Squares of differential operators for a quartic dispersion

(a) On the line, with p = −i d/dx, let H = p⁴ + p² + 3x⁴ + 2x². Enclose E₀, the infimum of ⟨H⟩.
(b) As in (a), with H = p⁴ + p² + 3x⁴ + 4x².

Bounds are rounded outwards (lower ones down, upper ones up). Gaps and percentages come from the rounded numbers as printed.

(a) H is real, so take ψ real. Products are reduced by parts: ∫fψψ′ = −½∫f′ψ², ∫fψ′ψ″ = −½∫f′ψ′² and ∫fψψ″ = ∫(½f″ψ² − fψ′²).

The squares
  ‖ψ″ + (2/3)ψ‖² = ⟨p⁴ − (4/3)p² + 4/9⟩
  3‖x²ψ − (1/3)ψ‖² = ⟨3x⁴ − 2x² + 1/3⟩
  (7/3)‖ψ′ + (9/7)xψ‖² = ⟨(7/3)p² + (27/7)x² − 3⟩
  (1/7)‖xψ‖² = ⟨(1/7)x²⟩
add up to ⟨H − 20/9⟩, so E₀ ≥ 20/9 > 2.222.

Mixing xψ′ into the squares does better:
  ‖ψ″ + (43/25)x²ψ + (46/25)xψ′ + (24/25)ψ‖² = ⟨p⁴ − (34/625)px²p − (94/25)p² + (1849/625)x⁴ − (774/125)x² + 1622/625⟩
  (26/625)‖x²ψ + (11/13)xψ′ − (7/26)ψ‖² = ⟨(242/8125)px²p + (26/625)x⁴ − (16/125)x² + 203/16250⟩
  (8/325)‖xψ′ + (1/8)ψ‖² = ⟨(8/325)px²p − 7/2600⟩
  (119/25)‖ψ′ + (157/119)xψ‖² = ⟨(119/25)p² + (24649/2975)x² − 157/25⟩
  (103/2975)‖xψ‖² = ⟨(103/2975)x²⟩
These add up to ⟨H − 147/40⟩, so E₀ ≥ 147/40 = 3.675.

The state e^(−3x²/4) has ⟨p⁴⟩ = 27/16, ⟨p²⟩ = 3/4, ⟨x⁴⟩ = 1/3 and ⟨x²⟩ = 1/3, so E₀ ≤ 27/16 + 3/4 + 1 + 2/3 = 197/48 < 4.105.

The state (1 + x²/2)e^(−x²) has ⟨p⁴⟩ = 105/83, ⟨p²⟩ = 55/83, ⟨x⁴⟩ = 537/1328 and ⟨x²⟩ = 127/332, so E₀ ≤ 105/83 + 55/83 + 1611/1328 + 127/166 = 5187/1328 < 3.906.

So 3.675 ≤ E₀ ≤ 3.906, a gap of 6.0% of the height above the least value of H's Weyl symbol (3.86). Numerically (uncertified) E₀ ≈ 3.8550. On the same scale the lower bounds 2.222 and 3.675 miss it by 42% and 4.7%, and the upper bounds 4.105 and 3.906 by 6.5% and 1.3%.

(b) The squares
  ‖ψ″ + (2/3)ψ‖² = ⟨p⁴ − (4/3)p² + 4/9⟩
  3‖x²ψ − (1/3)ψ‖² = ⟨3x⁴ − 2x² + 1/3⟩
  (7/3)‖ψ′ + (11/7)xψ‖² = ⟨(7/3)p² + (121/21)x² − 11/3⟩
  (5/21)‖xψ‖² = ⟨(5/21)x²⟩
add up to ⟨H − 26/9⟩, so E₀ ≥ 26/9 > 2.888.

Mixing xψ′ into the squares does better:
  ‖ψ″ + (43/25)x²ψ + (46/25)xψ′ + (26/25)ψ‖² = ⟨p⁴ − (34/625)px²p − (98/25)p² + (1849/625)x⁴ − (3698/625)x² + 326/125⟩
  (26/625)‖x²ψ + (11/13)xψ′ − (9/13)ψ‖² = ⟨(242/8125)px²p + (26/625)x⁴ − (102/625)x² + 72/1625⟩
  (8/325)‖xψ′ + (5/4)ψ‖² = ⟨(8/325)px²p + 1/130⟩
  (123/25)‖ψ′ + (176/123)xψ‖² = ⟨(123/25)p² + (30976/3075)x² − 176/25⟩
  (4/615)‖xψ‖² = ⟨(4/615)x²⟩
These add up to ⟨H − 219/50⟩, so E₀ ≥ 219/50 = 4.38.

The state e^(−3x²/4) has ⟨p⁴⟩ = 27/16, ⟨p²⟩ = 3/4, ⟨x⁴⟩ = 1/3 and ⟨x²⟩ = 1/3, so E₀ ≤ 27/16 + 3/4 + 1 + 4/3 = 229/48 < 4.771.

The state (1 + x²/2)e^(−x²) has ⟨p⁴⟩ = 105/83, ⟨p²⟩ = 55/83, ⟨x⁴⟩ = 537/1328 and ⟨x²⟩ = 127/332, so E₀ ≤ 105/83 + 55/83 + 1611/1328 + 127/83 = 6203/1328 < 4.671.

So 4.380 ≤ E₀ ≤ 4.671, a gap of 6.3% of the height above the least value of H's Weyl symbol (4.59). Numerically (uncertified) E₀ ≈ 4.5912. On the same scale the lower bounds 2.888 and 4.380 miss it by 37% and 4.6%, and the upper bounds 4.771 and 4.671 by 3.9% and 1.7%.